Rydberg blockade on a 21-site patch of the triangular lattice, at detuning Δ = 2

21 atoms sit on a triangular grid of spacing 1 (dots are empty):
   .   .   1   .
 .   .   2   3   4
   5   6   7   8
 9  10  11  12  13
  14  15  16  17
 .   .  18  19  20
   .   .  21   .
A radius of 1.3 blockades 44 pairs. No such pair may be doubly excited. In units of half the Rabi frequency, H = −Σ σˣᵢ − Δk on the allowed configurations, where k counts excited atoms and Δ = 2. Bound the lowest energy E₀.

Bounds, including those on Hψ/ψ, ⟨k⟩ and the cliques' levels, are rounded outwards (lower ones down, upper ones up). Widths come from the printed bounds.

Keeping the blockade only inside the cliques {1}, {2,6,7}, {3,4,8}, {5}, {9,10,14}, {11,15,16}, {12,13,17}, {18,19,21}, {20} enlarges the space, which can only lower the energy. Each clique is then a superatom whose drive grows as √size, with lowest level −(2 + √(4 + 4×3))/2 = −3 and −(2 + √(4 + 4×1))/2 > −2.415, so E₀ ≥ −6×3 − 3×2.415 = −25.245.

Off-diagonal elements are ≤ 0, so E₀ ≥ min Hψ/ψ for any ψ > 0 (Barta). The N(k) configurations with k excitations leave at most F(k) atoms free to be excited. Take ψ = 1.21ᵏ. Then Hψ/ψ (last column) is lowest for an excited set that leaves the most free:
k | N | such a set | its free atoms | F | −k/1.21 − 2k − 1.21F ≥
0 | 1 | {} | {1…21} | 21 | −25.41
1 | 21 | {1} | {4…21} | 18 | −24.61
2 | 166 | {1,4} | {5,6,7,9…21} | 16 | −25.02
3 | 633 | {1,4,13} | {5,6,7,9,10,11,14,15,16,18,19,20,21} | 13 | −24.21
4 | 1248 | {1,4,13,20} | {5,6,7,9,10,11,14,15,16,18,21} | 11 | −24.62
5 | 1292 | {1,4,13,20,21} | {5,6,7,9,10,11,14,15,16} | 9 | −25.03
6 | 695 | {1,4,7,13,20,21} | {5,9,10,14,15,16} | 6 | −24.22
7 | 187 | {1,4,7,13,16,20,21} | {5,9,10,14} | 4 | −24.63
8 | 23 | {1,4,5,7,13,14,16,20} | {21} | 1 | −23.83
9 | 1 | {1,4,5,7,13,14,16,20,21} | {} | 0 | −25.44
So this ψ gives E₀ ≥ −25.44. From above, ψ = 3.8ᵏ weights the rows by N×14.44ᵏ, mostly k = 6 (6.2%), k = 7 (23.9%), k = 8 (42.4%) and k = 9 (26.7%). The unrounded weights give ⟨k⟩ ≥ 7.878, so E₀ ≤ −(2 + 2/3.8)⟨k⟩ ≤ −19.90.

Now let ψ be any function of k. Barta gives E₀ ≥ −24.43 if every ratio r(k) = ψ(k+1)/ψ(k) has F(k)r(k) ≤ 24.43 − 2k − k/r(k−1). Rounding each down:
  r(0) = 24.43/21 → 1.163
  r(1) = (24.43 − 2 − 1/1.163)/18 → 1.198
  r(2) = (24.43 − 4 − 2/1.198)/16 → 1.172
  r(3) = (24.43 − 6 − 3/1.172)/13 → 1.22
  r(4) = (24.43 − 8 − 4/1.22)/11 → 1.195
  r(5) = (24.43 − 10 − 5/1.195)/9 → 1.138
  r(6) = (24.43 − 12 − 6/1.138)/6 → 1.192
  r(7) = (24.43 − 14 − 7/1.192)/4 → 1.139
  r(8) = (24.43 − 16 − 8/1.139)/1 → 1.406
and finally 24.43 − 18 − 9/1.406 ≈ 0.029 ≥ 0. This is a tridiagonal eigenproblem with squared off-diagonals (k+1)F(k) = 21, 36, 48, 52, 55, 54, 42, 32, 9. Rayleigh's upper bound replaces F(k) by its mean (k+1)N(k+1)/N(k), giving 21, 2²×166/21 ≈ 31.6, 3²×633/166 ≈ 34.3, 4²×1248/633 ≈ 31.5, 5²×1292/1248 ≈ 25.9, 6²×695/1292 ≈ 19.4, 7²×187/695 ≈ 13.2, 8²×23/187 ≈ 7.87, 9²×1/23 ≈ 3.52.

Or each excited atom brings its own factor:
atoms | neighbours | factor | true occupation ≈
1, 21 | 1: {2,3} | 1.8 | 0.84
4, 20 | 4: {3,8} | 1.85 | 0.85
5, 14 | 5: {6,9,10} | 1.75 | 0.82
9 | 9: {5,10,14} | 0.81 | 0.01
13 | 13: {8,12,17} | 1.7 | 0.85
2, 18 | 2: {1,3,6,7} | 0.69 | 0.004
3, 19 | 3: {1,2,4,7,8} | 0.32 | 0.0002
6, 15 | 6: {2,5,7,10,11} | 0.81 | 0.004
8, 17 | 8: {3,4,7,12,13} | 0.54 | 0.0002
7, 16 | 7: {2,3,6,8,11,12} | 1.64 | 0.82
10 | 10: {5,6,9,11,14,15} | 0.32 | 0.004
11 | 11: {6,7,10,12,15,16} | 0.69 | 0.01
12 | 12: {7,8,11,13,16,17} | 0.81 | 0.0003
Of the 4267 configurations, none is worse than the first of these three:
  {2,5,8,11,14,17,18} excited, none free: −14 − 3/0.69 − 2/1.75 − 2/0.54 ≥ −23.195
  {3,6,9,12,15,19} excited, none free: −12 − 2/0.32 − 4/0.81 ≥ −23.189
  {2,4,5,11,13,14,18,20} excited, none free: −16 − 3/0.69 − 2/1.85 − 2/1.75 − 1/1.7 ≥ −23.160
So E₀ ≥ −23.195, against −25.44 with one factor.

Barta's and Rayleigh's bounds, each optimized separately, with parameters counted after symmetry and widths relative to the 3.797 that driving provably gains below −18:
  ψ(k), from the two tridiagonal eigenvalues (9 parameters): [−24.4259, −19.9992], 117%
  a factor per excited atom (13 parameters, 0.1 s): [−23.1432, −21.7913], 36%
  × a function of k (21 parameters): [−22.4410, −21.7922], 17%
  × a factor per free atom (32 parameters, 0.6 s): [−21.8572, −21.7967], 1.6%
  × pair factors at distance 2 in the blockade graph (63 parameters, 2 s): [−21.8207, −21.7968], 0.63%
  eigenvector (all 4267 configurations): [−21.7971, −21.7970]

Elsewhere ψ(k) gives [−4.57, −4.20] at Δ = −4, [−13.31, −10.13] at Δ = 0 and [−180.46, −180.17] at Δ = 20. For large Δ the ends approach −9Δ − 9/Δ and −9Δ − 3.52/Δ.